Is there a gap in a qutrit chain with the move 02 ↔ 11?

Each site of an infinite chain has the states |0⟩, |1⟩, |2⟩, and H = Σhᵢ, where hᵢ acts on 2 consecutive sites as P₁ + (1/2)P₂, with orthogonal projectors on
P₁: 3|02⟩ − 2|11⟩
P₂: the span of |12⟩, |21⟩
Bound Δ, the infimum of the positive spectrum over all finite defects and domain walls between zero-energy states.

All bounds are rounded outwards (lower ones down, upper ones up). The percentage width comes from the printed bounds.

The moves conserve the count N(1) + 2N(2). Up to period 3, the repeating patterns on which no term acts are 0, 2, 01 and 001.

Upper bounds. H maps a finite defect in such patterns only to other shapes and positions of it, and any positive level among these is at least Δ. A search of thousands of defects for low levels gave these examples:
- …000 2 000… and …000 11 000… form a closed class, which stays in place. On it 13H = [[9,−6], [−6,4]]. Here there is 1 zero mode, and the next level is 1.
- …000 222… and …000 11 222… form a closed class, which stays in place. On it 26H = [[18,−12], [−12,21]]. Here the lowest level is (39 − 3√65)/52 ≤ 0.2849.
- …000 21 000…, …000 111 000… and …000 102 000… form a closed class, which stays in place. On it 26H = [[31,−12,0], [−12,16,−12], [0,−12,18]]. Here the lowest level is at most 0.0776877, a root of 338x³ − 845x² + 527x − 36.

On 3 sites, h₁+h₂ splits the strings on which it acts into connected classes:
002 011 (and 1 more with this spectrum): [[9,−6], [−6,4]]/13, eigenvalues 0, 1
012 (and 4 more with this spectrum): 1/2
021 102 111: [[31,0,−12], [0,18,−12], [−12,−12,16]]/26, characteristic polynomial 338x³ − 845x² + 527x − 36, eigenvalues 0.0777, 0.901, 1.52
022 112 (and 1 more with this spectrum): [[18,−12], [−12,21]]/26, characteristic polynomial 26x² − 39x + 9, eigenvalues (39 − 3√65)/52, (39 + 3√65)/52
121 (and 1 more with this spectrum): 1

Lower bounds. Let εₘ be the least nonzero level of m consecutive terms with open ends. Terms more than 1 apart commute, so their products are ≥ 0, and ‖h‖ ≤ 1. Squaring the block and adding its translates, as Knabe did, then gives Δ ≥ (mεₘ − 1)/(m − 1), which no length below makes positive. More flexibly, a semidefinite program makes Σᵢⱼhᵢhⱼ/(m − |i − j|) − γΣhᵢ/m + Y⊗1 − 1⊗Y ≥ 0 on the block, where Y acts on the excited states of m − 1 terms, within each class of strings that they connect. Over all translates Y cancels and only distant products are missing, so H² ≥ γH and Δ ≥ γ.
m | largest matrix | εₘ ≥ | in the class of | unknowns in Y | γ | seconds
2 | 3 | 0.0776 | 021 | 3 | fails (≈ −0.34) | 0.02
3 | 5 | 0.0776 | 0021 | 21 | 0.0776876 | 0.1
4 | 8 | 0.0776 | 00021 | – | not run | 0.05
5 | 13 | 0.0776 | 000021 | – | not run | 0.2
6 | 21 | 0.0776 | 0000021 | – | not run | 0.4
7 | 34 | 0.0776 | 00000021 | – | not run | 1

What mattered at m = 3. Each version of that inequality is limited by a worst block state (uncertified), whose products at distance 0, 1, … add up to about the best γ, in units of its energy. With Y = 0 it has 19, 50, 31% of its energy on successive terms (averaged over degenerate states), whereas Y forces equal shares.
version | % of its energy in the leading parts of h | products by distance | γ
Y = 0 | P₂: 56, P₁: 44 | 0.720, −0.954, ≈0 | none
no products beyond distance 1 | P₂: 65, P₁: 35 | 0.6735, −0.5985 | 0.0750
full | P₂: 64, P₁: 36 | 0.6821, −0.6044, ≈0 | 0.0776876

So 0.0776876 ≤ Δ ≤ 0.0776877, a width of under 0.001% of the upper bound.